Moment hierarchy for the spin-1/2 XY model on a planar tiling (3².4²; 3.4⁴; 4⁴), J = (1, 1, 1, 1)

Spins 1/2 with Pauli matrices X, Y, Z sit on an infinite planar tiling with the polygons (3².4²; 3.4⁴; 4⁴) around its vertices. Its 2D cell has ten sites (A1 to A4, B1 to B4, C1, C2), and C1(0,1) is C1 shifted by (0,1) cells. Each cell's 22 bonds form four symmetry classes:
class 1, J₁ = 1: B1–B2, B3–B4 (making dimers)
class 2, J₂ = 1: A1–C1, A1–C2, A2–C1(0,1), A2–C2, A3–C1, A3–C2(−1,0), A4–C1(1,1), A4–C2 (making a connected net)
class 3, J₃ = 1: A1–B1, A2–B3, A3–B4(−1,−1), A4–B2(1,0) (making dimers)
class 4, J₄ = 1: A1–B3(0,−1), A1–B4(0,−1), A2–B1, A2–B2, A3–B1, A3–B2, A4–B3, A4–B4 (making squares)
H = Σ J (XᵢXⱼ + YᵢYⱼ) counts each bond once. Bound the ground-state energy per site, e.

Bounds and proved ranges are rounded outwards (lower ends down, upper ends up). Gaps and percentages come from the printed numbers.

Let t₁, t₂, t₃, t₄ be the means of ⟨XX + YY⟩ over each class. Then e = 0.2 t₁ + 0.8 t₂ + 0.4 t₃ + 0.8 t₄. Averaged over spin rotations about z, a bond has ⟨XX⟩ = ⟨YY⟩ = t/2. Squares give a first bound. Products are symmetrized, so that anticommuting strings cancel, and a string outside H is bounded by ±1.
Call A1 site 0 and C1, C2, B1, B3(0,−1), B4(0,−1) sites 1 to 5, with T₁ = X₀X₁+X₀X₂+Y₀Y₁+Y₀Y₂, T₂ = X₀X₃+Y₀Y₃ and T₃ = X₀X₄+X₀X₅+Y₀Y₄+Y₀Y₅. For V = 5.1 + 0.7 T₁ + T₂ + 0.5 T₃,
  0 ≤ V² = 26.01 + 7.14 T₁ + 10.2 T₂ + 5.1 T₃ + 0.49 T₁² + 1.4 T₁T₂ + 0.7 T₁T₃ + T₂² + T₂T₃ + 0.25 T₃².
On average T₁ = 2t₂, T₂ = t₃, T₃ = 2t₄, T₁² ≤ 12, T₁T₂ ≤ 4, T₁T₃ ≤ 8, T₂² ≤ 4, T₂T₃ ≤ 4 and T₃² ≤ 8 + 2t₁, so 0.5 t₁ + 14.28 t₂ + 10.2 t₃ + 10.2 t₄ ≥ −53.09.
Call B1 site 0 and B2, A1, A2, A3 sites 1 to 4, with T₁ = X₀X₁+Y₀Y₁, T₂ = X₀X₂+Y₀Y₂ and T₃ = X₀X₃+X₀X₄+Y₀Y₃+Y₀Y₄. For V = 2.7 + T₁ + 0.8 T₃,
  0 ≤ V² = 7.29 + 5.4 T₁ + 4.32 T₃ + T₁² + 1.6 T₁T₃ + 0.64 T₃².
On average T₁ = t₁, T₃ = 2t₄, T₁² ≤ 4, T₁T₃ = 2t₄ and T₃² ≤ 12, so 5.4 t₁ + 11.84 t₄ ≥ −18.97.
Call C1 site 0 and A1, A3, A2(0,−1), A4(−1,−1) sites 1 to 4, with T₁ = X₀X₁+X₀X₂+X₀X₃+X₀X₄+Y₀Y₁+Y₀Y₂+Y₀Y₃+Y₀Y₄. For V = 6.3 + T₁,
  0 ≤ V² = 39.69 + 12.6 T₁ + T₁².
On average T₁ = 4t₂ and T₁² ≤ 40, so 50.4 t₂ ≥ −79.69.
Multiplying by 2/51, 0.03341 and 0.004762 and adding gives e ≥ −3.09524 + R, with the remainder R = −0.00003 t₁ − 0.000005 t₂ + 0.00443 t₄ (rounded away from zero). Since t₁ ≤ 2, t₂ ≤ 2 and t₄ ≥ −2, R ≥ −0.00893. So e ≥ −3.1042.

Any state bounds e from above. These repeat a unit along the given cell vectors, perhaps with commuting or disjoint gates on top, so that interval arithmetic can evaluate them on the infinite lattice.
optimized unit | repeated by | e ≤
ten unentangled spins | (1,0) (0,1) | −1.8 + 10⁻⁶
ten spins with 22 commuting gates exp(−iθSᶻSᶻ), one a bond, in local axes | (1,0) (0,1) | −1.9678
one 16-site and one 4-site cluster | (1,1) (1,−1) | −1.9292
one 15-site and one 5-site cluster joined by four 4-site and one 3-site gate | (1,0) (0,2) | −1.9755

The matrix ⟨P†Q⟩ over any list of operators is positive semidefinite in every state. A ground state averaged over symmetries keeps its energy, so entries can be equated under translations and 8 point operations, and many vanish or coincide by spin symmetries and time reversal. Optimizing over the remaining entries, or moments, is a semidefinite program, whose dual certificate is verified in interval arithmetic. Lists are centred on A1, B1 and C1, with 1 included, and reach is the sum of an operator's sites' distances from the centre, in bonds. For example, with A1, C1, B1, B3(0,−1) as sites 0 to 3, the matrix's real part includes
P \ Q | X₀ | X₁ | X₂ | iZ₀Y₂ | iZ₀Y₃
X₀ | 1 | (1/2)t₂ | (1/2)t₃ | (1/2)t₃ | (1/2)t₄
X₁ | (1/2)t₂ | 1 | ⟨X₁X₂⟩ | 0 | 0
X₂ | (1/2)t₃ | ⟨X₁X₂⟩ | 1 | −⟨Z₀Z₂⟩ | 0
iZ₀Y₂ | (1/2)t₃ | 0 | −⟨Z₀Z₂⟩ | 1 | ⟨Y₂Y₃⟩
iZ₀Y₃ | (1/2)t₄ | 0 | 0 | ⟨Y₂Y₃⟩ | 1

rung | operators added (how many at each centre) | moments | e ≥ | relative gap to −1.9755 | uncertified t₁, t₂, t₃, t₄ | seconds
1 | X, Y, Z to reach 1 (18+15+15); H's own bond strings to reach 1 (10+8+8) | 24 | −2.4450 | 24% | 0.94, −1.39, −1.39, −1.21 | <0.1
2 | X, Y, Z to reach 2 (42+42+51); H's own bond strings to reach 4 (42+40+48) | 249 | −2.4404 | 24% | 1.03, −1.39, −1.38, −1.22 | 0.1
3 | other Pauli strings on bonds to reach 2 (42+42+28) | 340 | −2.1368 | 8.2% | 0.76, −1.12, −1.21, −1.13 | 0.1
4 | products of spins two steps apart to reach 2 (153+117+162) | 1361 | −2.0765 | 5.1% | 0.74, −1.10, −1.18, −1.09 | 1
5 | three-spin products to reach 2 (270+162+162) | 1361 | −2.0625 | 4.4% | 0.82, −1.09, −1.17, −1.10 | 2
6 | H's own bond strings to reach 6 (98+94+96); other Pauli strings on bonds to reach 3 (133+119+140); products of spins two steps apart to reach 3 (189+189+198); three-spin products to reach 3 (621+486+594) | 4382 | −2.0496 | 3.8% | 0.83, −1.09, −1.16, −1.10 | 38
Three-spin products live on connected triples.

Starting from rung 5's −2.0625, each group of operators is either dropped or extended by one shell, and the extensions' gains were used to choose rung 6:
operators | e ≥ if dropped | next reach (how many) | moments | e ≥ if extended
X, Y, Z | −2.0625 | 3 (90+81+87) | 2580 | −2.0538
H's own bond strings | −2.0639 | 5 (86+80+96) | 2210 | −2.0597
other Pauli strings on bonds | −2.0648 | 3 (133+119+140) | 2561 | −2.0569
products of spins two steps apart | −2.1057 | 3 (189+189+198) | 1806 | −2.0606
three-spin products | −2.0765 | 3 (621+486+594) | 2744 | −2.0520
Dropping products of spins two steps apart costs most, 0.0432 or 50% of that rung's gap. Of the extensions that were run, that of three-spin products gains most, 0.0105 or 12% of that rung's gap. Adding other Pauli strings on bonds gained 0.3036 at first, but only 0.0023 of that is lost by dropping them now.

Rung 6 raises the −3.1042 worked out above to −2.0496, with a separate certificate that isn't printed. So −2.0496 ≤ e ≤ −1.9755, which is 0.1755 to 0.2496 below the unentangled state's −1.8. Diagonalizing 10 sites with periods (1,0) (0,1) gives an uncertified −2.0939, which the lower bound rules out for the infinite lattice. Minimizing and maximizing a mean under rung 5 and e ≤ −1.9755 bounds it too.
symmetry-averaged mean | rung 6, uncertified | best trial state | proved range
t₁ | 0.828 | 0.826 | −0.040 to 1.250
t₂ | −1.087 | −1.047 | −1.163 to −0.913
t₃ | −1.163 | −1.100 | not run
t₄ | −1.101 | −1.079 | −1.259 to −0.757
XX on A1–A2 (2 steps) | 0.463 | not run | 0.278 to 0.546
XX on A1–B2 (2 steps) | −0.436 | not run | −0.601 to −0.018
XX on A1–C1(1,0) (3 steps) | −0.476 | not run | −0.634 to −0.118
XX on A1–B2(1,0) (3 steps) | −0.457 | not run | not run
XX on A1–A1(1,0) (4 steps) | 0.505 | not run | not run

At other values of J₄, rung 5 and a state with commuting gates, its repeating unit and angles chosen afresh for each row, give these bounds, beside the rung's uncertified means:
J₄ | e ≥ | e ≤ | relative gap | t₁ | t₂ | t₃ | t₄ | XX on A1–A2
0.25 | −1.5844 | −1.4104 | 12% | −1.01 | −1.02 | −1.25 | −0.32 | 0.28
0.5 | −1.6752 | −1.5645 | 7.1% | −0.25 | −1.05 | −1.31 | −0.64 | 0.36
0.75 | −1.8484 | −1.7599 | 5.0% | 0.68 | −1.09 | −1.24 | −1.02 | 0.45
1.25 | −2.2879 | −2.1844 | 4.7% | 0.87 | −1.09 | −1.11 | −1.15 | 0.46
1.5 | −2.5203 | −2.4087 | 4.6% | 0.91 | −1.08 | −1.07 | −1.18 | 0.45
2 | −2.9985 | −2.8676 | 4.6% | 0.94 | −1.06 | −1.00 | −1.21 | 0.44